Testing the textbook uncertainty estimate for a linear-plus-quadratic potential on the line

(a) A particle on the line has H = −d²/dx² + V with V = 4x² + 2|x| (ħ²/2m = 1). E₀ is its lowest energy. The kinetic energy here is at least (1/4)/⟨x²⟩. Let C be the minimum over s > 0 of F = 1/(4s²) + V(s). Prove or refute the claim E₀ ≥ C.
(b) E₀ is its lowest energy among odd states. The kinetic energy here is at least (9/4)/⟨x²⟩. Let C be the minimum over s > 0 of F = 9/(4s²) + V(s). The rest is as in (a).

Bounds, including those on C, are rounded outwards (lower ones down, upper ones up). Gaps and percentages come from the rounded numbers as printed.

(a) The ground state has no node, so work among even states. By symmetry all formulas are written for x > 0.

Jensen's inequality would settle it if V were convex in x², but 2x is concave in it. Here F = 4s² + 2s + 1/(4s²), and
  s²(F − 147/50) = 4s⁴ + 2s³ − 147s²/50 + 1/4 = (s − 9/20)²(4s² + 28s/5 + 1011/925) + (729/3700)(s − 103/270)² ≥ 0
while F(5/12) = 25/36 + 5/6 + 36/25 = 2671/900 < 2.9678. So C is at most that, and at least 147/50 = 2.94.

The state ψ = e^(−a²x²/2) has ⟨xⁿ⁺²⟩/⟨xⁿ⟩ = (n + 1)/(2a²) and ⟨x⟩ = 1/(√π·a), and kinetic energy a²/2. So ⟨H⟩ = a²/2 + 2/a² + 2/(√π·a), which has a minimum near a = 1.55, and a = 3/2 gives E₀ ≤ 9/8 + 8/9 + 4/(3√π) = 145/72 + 4/(3√π) < 2.7662. That is less than C, so the claim is false.

A valid lower bound. For real W(x), integrating ‖ψ′ + Wψ‖² by parts gives H = A†A + U, with A = d/dx + W and U = V + W′ − W² (W(0) = 0 leaves no boundary term). As A†A ≥ 0, E₀ ≥ inf U, and a number lies under U if the difference can be written with no negative term. With W = ax, U = (4 − a²)x² + 2x + a, and inf U is largest near a = 2.00. For W = 2x,
  W′ = 2 and W² = 4x²
  U = 2x + 2
  U − 2 = 2x ≥ 0
so E₀ ≥ 2.

So 2.0000 ≤ E₀ ≤ 2.7662, a gap of 28% of the zero-point energy. Numerically (uncertified) E₀ ≈ 2.76011. On the same scale the lower bound misses it by 28%, and the upper by 0.22%. C ≈ 2.94443 lies above the numerical E₀ by 6.7% of that scale.

(b) Writing ψ = xf(|x|) makes f a radial function in 3 dimensions, with ∇²f = f″ + 2f′/x and weight x². Below, x stands for |x|.

Jensen's inequality would settle it if V were convex in x², but 2x is concave in it. Here F = 4s² + 2s + 9/(4s²), and
  s²(F − 23/3) = 4s⁴ + 2s³ − 23s²/3 + 9/4 = (s − 4/5)²(4s² + 42s/5 + 873/1075) + (7744/3225)(s − 747/880)² ≥ 0
while F(4/5) = 64/25 + 8/5 + 225/64 = 12281/1600 < 7.6757. So C is at most that, and at least 23/3 > 7.6666.

The state f = e^(−a²x²/2) has ⟨xⁿ⁺²⟩/⟨xⁿ⟩ = (n + 3)/(2a²) and ⟨x⟩ = 2/(√π·a), and kinetic energy 3a²/2. So ⟨H⟩ = 3a²/2 + 6/a² + 4/(√π·a), which has a minimum near a = 1.51, and a = 3/2 gives E₀ ≤ 27/8 + 8/3 + 8/(3√π) = 145/24 + 8/(3√π) < 7.5462. That is less than C, so the claim is false.

A valid lower bound. For real W(x), integrating ‖f′ + Wf‖² by parts gives H = A†A + U, with A = d/dx + W and U = V + div W − W², where div W = W′ + 2W/x (it is enough to treat f that vanish near x = 0). With W = bx + a, U = (4 − b²)x² + (2 − 2ab)x + 3b − a² + 2a/x, and inf U is largest near a = 0.230 and b = 2.00. For W = 2x + 1/4,
  div W = 6 + 1/(2x) and W² = 4x² + x + 1/16
  U = x + 95/16 + 1/(2x)
  x(U − 22/3) = x² − 67x/48 + 1/2 = (x − 67/96)² + 119/9216 ≥ 0
so E₀ ≥ 22/3 > 7.3333.

So 7.3333 ≤ E₀ ≤ 7.5462, a gap of 2.8% of the height above the bottom of the well. Numerically (uncertified) E₀ ≈ 7.54475. On the same scale the lower bound misses it by 2.8%, and the upper by 0.019%. C ≈ 7.67375 lies above the numerical E₀ by 1.7% of that scale.